Handy–Bessis bounds for a planar rotor in the potential sin φ − cos 2φ − 12 cos 3φ

A planar rotor has H = n² + V in units of its rotational constant, with V = sin φ − cos 2φ − 12 cos 3φ and n = −i d/dφ on functions of period 2π. V has a local minimum of −13.0 at φ ≈ −0.00893; a local minimum of −12.4 at φ ≈ −2.11; a local minimum of −10.7 at φ ≈ 2.12; a local maximum of 11.0 at φ ≈ 3.13; a local maximum of 11.6 at φ ≈ −1.06; a local maximum of 13.4 at φ ≈ 1.07. Bound the lowest level, E₀.

Bounds, including derived ones, are rounded outwards (lower ones down, upper ones up). Widths come from the printed numbers.

The lowest state has no node, so cₜ = ∫ψ cos tφ dφ and sₜ = ∫ψ sin tφ dφ are the moments of a positive measure. For a test function h, (H − E)h = R with
  R = −h″ + (sin φ − cos 2φ − 12 cos 3φ − E)h.
At E = E₀, ∫Rψ dφ = 0. Taking h = cos tφ and sin tφ gives
  −6cₜ₊₃ − 0.5cₜ₊₂ + [t² − E]cₜ − 0.5cₜ₋₂ − 6cₜ₋₃ + 0.5sₜ₊₁ − 0.5sₜ₋₁ = 0
  −0.5cₜ₊₁ + 0.5cₜ₋₁ − 6sₜ₊₃ − 0.5sₜ₊₂ + [t² − E]sₜ − 0.5sₜ₋₂ − 6sₜ₋₃ = 0
With c₀ = 1, in terms of E, c₁, s₁, c₂, s₂ and s₃,
  c₃ = (−E + s₁ − c₂)/12
  s₄ = (1 + 3s₁ − 2Es₁ − c₂ + 12s₂ − s₃)/12
  c₄ = (E + 12c₁ − 24Ec₁ − s₁ − 143c₂ + 12s₂)/144
  s₅ = (−1 + E + 12c₁ + 140s₁ + 2Es₁ + 2c₂ + 84s₂ − 24Es₂ + s₃)/144
  c₅ = (−144 − E − 1740c₁ + 24Ec₁ − 143s₁ + 1295c₂ − 288Ec₂ − 12s₂ + 144s₃)/1728

Their Toeplitz matrix must be positive. Where that fails, some h has R > 0, which the integral above forbids at E₀. The table has the best bounds found as more moments are used, each with an exactly checked h. Diagonalization guides the search for E. The interval's width is relative to the first excitation energy, E₁ − E₀ ≈ 0.446.

moments up to | matrix size | E₀ | width | seconds
harmonic 4 | 5 | [−12.61, 11.49] | 54 | 0.05
harmonic 6 | 7 | [−8.67, 0.49] | 21 | 0.05
harmonic 8 | 9 | [−8.09, 0.04] | 18 | 0.07
harmonic 10 | 11 | [−6.52, −5.25] | 2.8 | 0.1
harmonic 12 | 13 | [−6.19, −6.04] | 0.34 | 0.1
harmonic 14 | 15 | [−6.142, −6.121] | 0.047 | 0.2
harmonic 16 | 17 | [−6.1323, −6.1299] | 0.0054 | 0.2
harmonic 20 | 21 | [−6.131114, −6.131096] | 4.0×10⁻⁵ | 0.4
harmonic 24 | 25 | [−6.131105041, −6.131104968] | 1.6×10⁻⁷ | 0.7

Let E* be the lowest level for V = 0.5 sin φ − cos 2φ − 12 cos 3φ. With test functions h,
  R = −h″ + (0.5 sin φ − cos 2φ − 12 cos 3φ − E)h
  −6cₜ₊₃ − 0.5cₜ₊₂ + [t² − E]cₜ − 0.5cₜ₋₂ − 6cₜ₋₃ + 0.25sₜ₊₁ − 0.25sₜ₋₁ = 0
  −0.25cₜ₊₁ + 0.25cₜ₋₁ − 6sₜ₊₃ − 0.5sₜ₊₂ + [t² − E]sₜ − 0.5sₜ₋₂ − 6sₜ₋₃ = 0
  c₃ = (−2E + s₁ − 2c₂)/24
  s₄ = (1 + 6s₁ − 4Es₁ − c₂ + 24s₂ − 2s₃)/24
  c₄ = (2E + 24c₁ − 48Ec₁ − s₁ − 286c₂ + 12s₂)/288
Moments up to harmonic 24 put E* in [−6.125148900, −6.125148834], and E* − E₀ in [0.005956068, 0.005956207].